Lehmann's bounds on two ¹Σg⁺ levels of two electrons on four charges 2/3 (line with spacings R, 2R/3 and R, R = 2.5 bohr)

Two electrons move in the continuum around fixed point charges: X(1), X(2), X(3) and X(4) lie on a line in that order, with spacings R, 2R/3 and R, where R = 2.5. In atomic units Ĥ = h₁ + h₂ + 1/r₁₂, with h = −∇²/2 − (2/3)/r_X(1) − (2/3)/r_X(2) − (2/3)/r_X(3) − (2/3)/r_X(4). Energies omit the Coulomb energy among the centres, (4/9)/1.667 + 2·(4/9)/2.5 + 2·(4/9)/4.167 + (4/9)/6.667 ≈ 0.902. The point group is D∞h, of whose rotations about the z axis only multiples of 45° are used to sort the states. In the sector ¹Σg⁺ (totally symmetric), the levels are E₀ ≤ E₁ ≤ …, with each multiplet counted once. Enclose the lowest few together.

Energy bounds are rounded outwards (lower ones and ρ down, upper ones up), and certified gaps are rounded up. The height above E₀ and its percentage come from the printed bounds.

The states of h below −0.161 are counted by the eigenvalues above 1 of its Birman–Schwinger kernel. Expanding that in 1540 Sturmians, with a bound on the rest, shows that eigenvalue number 32 is at most 0.974, so there are only 31: 6×σg + 5×σu + 4×πu + 2×πg + 2×δg + δu + φu. Gaussian orbitals |i⟩ approximate those, and 2×πu + 2×σg + πg + 2×σu + δg more allow for correlation. Bounds on their residuals prove h ≥ Σ eᵢ|i⟩⟨i| − 0.161(1 − P), where P projects on all 43. These are the main ones used below, with their radius about the centre of charge, their mean inverse distance from each kind of centre (which shows where they sit) and their e:

orbital | √⟨r²⟩ | ⟨1/r_X(1)⟩ | ⟨1/r_X(2)⟩ | e
1σg | 1.89 | 0.33 | 0.76 | −1.0408
1σu | 3.13 | 0.45 | 0.44 | −0.7733
2σg | 3.82 | 0.47 | 0.37 | −0.6084
3σg | 4.7 | 0.23 | 0.27 | −0.4051
4σg | 7.5 | 0.19 | 0.19 | −0.2796
5σg | 8.9 | 0.14 | 0.15 | −0.2234

Without repulsion a configuration has its bare energy, the sum of its e. A state with an electron outside P is only known to lie above −1.0408 − 0.161 = −1.2018, a ceiling on every bound from these orbitals. Bazley's projection restores part of the repulsion: by Cauchy–Schwarz, 1/r₁₂ is at least the operator that is (Q r₁₂ Q)⁻¹ on a set Q of configurations and 0 elsewhere, so that replacement lowers every level.

Alone in Q, a configuration is lifted by 1/⟨r₁₂⟩, which is less than its true ⟨1/r₁₂⟩, while the others stay at their bare energies. The lowest few are:

sector | configuration | bare | ⟨r₁₂⟩ | bare + 1/⟨r₁₂⟩ | ⟨1/r₁₂⟩
¹Σg⁺ | (1σg)² | −1.0408 − 1.0408 = −2.0816 | 2.405 | −1.67 | 0.554
¹Σg⁺ | 1σg 2σg | −1.0408 − 0.6084 = −1.6492 | 3.819 | −1.39 | 0.382
¹Σg⁺ | (1σu)² | −0.7733 − 0.7733 = −1.5466 | 3.926 | −1.29 | 0.374
¹Σg⁺ | 1σg 3σg | −1.0408 − 0.4051 = −1.4459 | 4.743 | −1.24 | 0.268
¹Σg⁺ | 1σg 4σg | −1.0408 − 0.2796 = −1.3204 | 7.276 | −1.18 | 0.188
¹Σg⁺ | 1σg 5σg | −1.0408 − 0.2234 = −1.2642 | 8.544 | −1.15 | 0.150
¹Σg⁺ | (2σg)² | −0.6084 − 0.6084 = −1.2168 | 4.735 | −1.01 | 0.332

That projection supplies a ρ ≤ Eₙ. Take the lowest n Ritz functions ψ of K correlated Gaussians, with upper bounds λ and residuals r = (Ĥ − λ)ψ. If their matrix of (Ĥ − x)(Ĥ − ρ) has k negative eigenvalues, then at least k levels lie between x and ρ, so Eₙ₋ₖ > x. That is Lehmann's bound. Even with half its kinetic energy, h is certified to stay above −1.39. So with T the electrons' kinetic energy and any s > 0, Ĥ + c ≥ (T + s)/2 for c = 2.78 + s/2. Dividing the product by Ĥ + c gives a weighted bound, in which (ρ + c)μ takes the place of ‖r‖² when x is near λ, for a certified μ ≥ 2⟨r|(T + s)⁻¹|r⟩. For comparison, "one by one" estimates the gap from applying that to single functions from the top down, each taking as its ρ the better of the result for the level above and Bazley's bound on it.

¹Σg⁺ has 8·9/2 (σg⊗σg) + 7·8/2 (σu⊗σu) + 6·7/2 (πu⊗πu) + 3·4/2 (πg⊗πg) + 3·4/2 (δg⊗δg) + 1·2/2 (δu⊗δu) + 1·2/2 (φu⊗φu) = 99 configurations. With Q made from the lowest orbitals:

orbitals | size of Q | E₀ ≥ | E₁ ≥ | E₂ ≥
1 | 1 | −1.6659 | −1.6492 | −1.5466
2 | 2 | −1.6622 | −1.6492 | −1.4459
3 | 4 | −1.6608 | −1.4459 | −1.3645
5 | 5 | −1.6580 | −1.4459 | −1.3643
7 | 10 | −1.6547 | −1.3596 | −1.3204
13 | 14 | −1.6535 | −1.3589 | −1.3204
18 | 29 | −1.6524 | −1.3562 | −1.2468
31 | 54 | −1.6513 | −1.3544 | −1.2465
37 | 75 | −1.6474 | −1.3514 | −1.2454
43 | 99 | −1.6425 | −1.3440 | −1.2443

Take n = 2, ρ = −1.245, s = 0.5 and c = 3.03. In brackets is each Ritz value's gap to its weighted lower bound, with both rounded outwards:

K | λ₀ | λ₁ | seconds
8 | −1.619 (0.193) | −1.319 (0.429) | 0.3
16 | −1.630 (0.037) | −1.329 (0.200) | 0.5
32 | −1.6331 (0.0078) | −1.333 (0.042) | 1.1
64 | −1.6337 (0.0013) | −1.3340 (0.0066) | 3.3
128 | −1.63383 (0.00013) | −1.33418 (0.00066) | 11
256 | −1.633840 (0.000014) | −1.334195 (0.000081) | 42

At K = 256, the certified gaps compare with the estimates from the matrix's diagonal alone:

level | ‖r‖²/(ρ − λ) | unweighted gap | μ(ρ + c)/(ρ − λ) | weighted gap | one by one
E₀ | 0.00386/0.388840 ≈ 0.0099 | 0.010 | 2.87×10⁻⁶·1.785/0.388840 ≈ 1.3×10⁻⁵ | 0.000014 | 1.6×10⁻⁵
E₁ | 0.00426/0.089195 ≈ 0.048 | 0.048 | 4.01×10⁻⁶·1.785/0.089195 ≈ 8.0×10⁻⁵ | 0.000081 | 8.0×10⁻⁵

level | leading configurations (uncertified) | best enclosure | height above E₀
E₀ | (1σg)² 81%, 1σg 2σg 11% | [−1.633854, −1.633840] | —
E₁ | 1σg 2σg 53%, (1σu)² 19% | [−1.334276, −1.334195] | [0.299564, 0.299659] (±0.016%)